Two bosons on a ring with a sideways force

Two bosons (ħ = m = 1) move in the continuum on a ring of circumference 4, with −2 ≤ x ≤ 2, in the potential v(x) = −0.5 cos(πx/2). They have the Rydberg-dressed repulsion w(r) = 1/[1 + r⁶] along the chord r = (4/π)|sin(πΔx/4)|. E is the lowest level without flux. What does a flux Φ of half a quantum do?

Bounds, including those on w and one-particle levels, are rounded outwards (lower ones down, upper ones up). Gaps come from the printed numbers.

The lowest one-particle levels are:
Φ | orbital | free wavenumber | energy to first order in v | certified at least
0 | 1 | 0 | 0 + 0 | −0.095
0 | 2, 3 | ±(1/2)π | 1.234 + 0 ± 0 | 1.216, 1.311
½ | 1, 2 | ±(1/4)π | 0.308 + 0 ± 0.250 | 0.035, 0.530
Dropping w gives E ≥ −2 × 0.095 = −0.190, and w ≥ w(4/π) ≥ 0.190 raises that to 0.

A preliminary trial state gives E ≤ 0.46. Bazley's inequality w ≥ P[P(w + c)⁻¹P]⁻¹P − c holds for any projection P and shift c > 0. If P keeps the orbital products with energy under the cutoff 0.46 + c, all others stay at or above 0.46, and a finite matrix gives the bound. For the orbitals (1,1) alone, ⟨w⟩ ≈ 0.686 would become 1/0.7671 − 0.7 ≈ 0.604 at c = 0.7. The cutoff 1.16 keeps (1,1) and (1,2), where 1/(w + 0.7) ≈ [[0.767, 0], [0, 0.663]]. From unrounded entries and orbital energies, H becomes [[0.4137, 0], [0, 1.9307]], which gives 0.413. The final trial state's main configurations in the first eight orbitals have these uncertified weights.
orbitals | energy | in that matrix's lowest state | in the final trial state
(1,1) | −2 × 0.095 = −0.190 | 1.0000 | 0.9780
(1,3) | −0.095 + 1.311 = 1.216 | left out | 0.0105
(2,2) | 2 × 1.216 = 2.432 | left out | 0.0070
(3,3) | 2 × 1.311 = 2.622 | left out | 0.0044
all others | – | under 0.0005 | 0.0001

Rayleigh–Ritz gives upper bounds, and gaps are relative to w's effect, 0.641.
c | cutoff | states | lower | upper | gap | time
0.7 | 1.16 | 2 | 0.413 | 0.496 | 13% | 20 ms
3 | 3.46 | 6 | 0.4499 | 0.4512 | 0.20% | 20 ms
10 | 10.46 | 15 | 0.45067 | 0.45084 | 0.027% | 20 ms
30 | 30.46 | 38 | 0.4507560 | 0.4507593 | 0.00051% | 30 ms
So 0.4507560 ≤ E ≤ 0.4507593. The trial state has ⟨w⟩ ≈ 0.595 and largest natural occupations 1.976, 0.014, 0.010, under 0.001.

The same method encloses the other state.
state | bound without w | main orbitals and weight | lower | upper | minus E
lowest level at Φ = ½ | 0.070 | (1,1), 97% | 0.8168351 | 0.8168371 | [0.3660758, 0.3660811]
The flux raises the ground state by between 0.3660758 and 0.3660811.

Other repulsions give:
w | ground state at Φ = 0 | at Φ = ½ | shift
0.1/[1 + r⁶] | [−0.12180, −0.12179] | [0.14917, 0.14918] | [0.27096, 0.27098]
0.25/[1 + r⁶] | [−0.02125, −0.02124] | [0.26500, 0.26501] | [0.28624, 0.28626]
0.5/[1 + r⁶] | [0.14183, 0.14184] | [0.45430, 0.45431] | [0.31246, 0.31248]
1.5/[1 + r⁶] | [0.73683, 0.73685] | [1.15441, 1.15443] | [0.41756, 0.41760]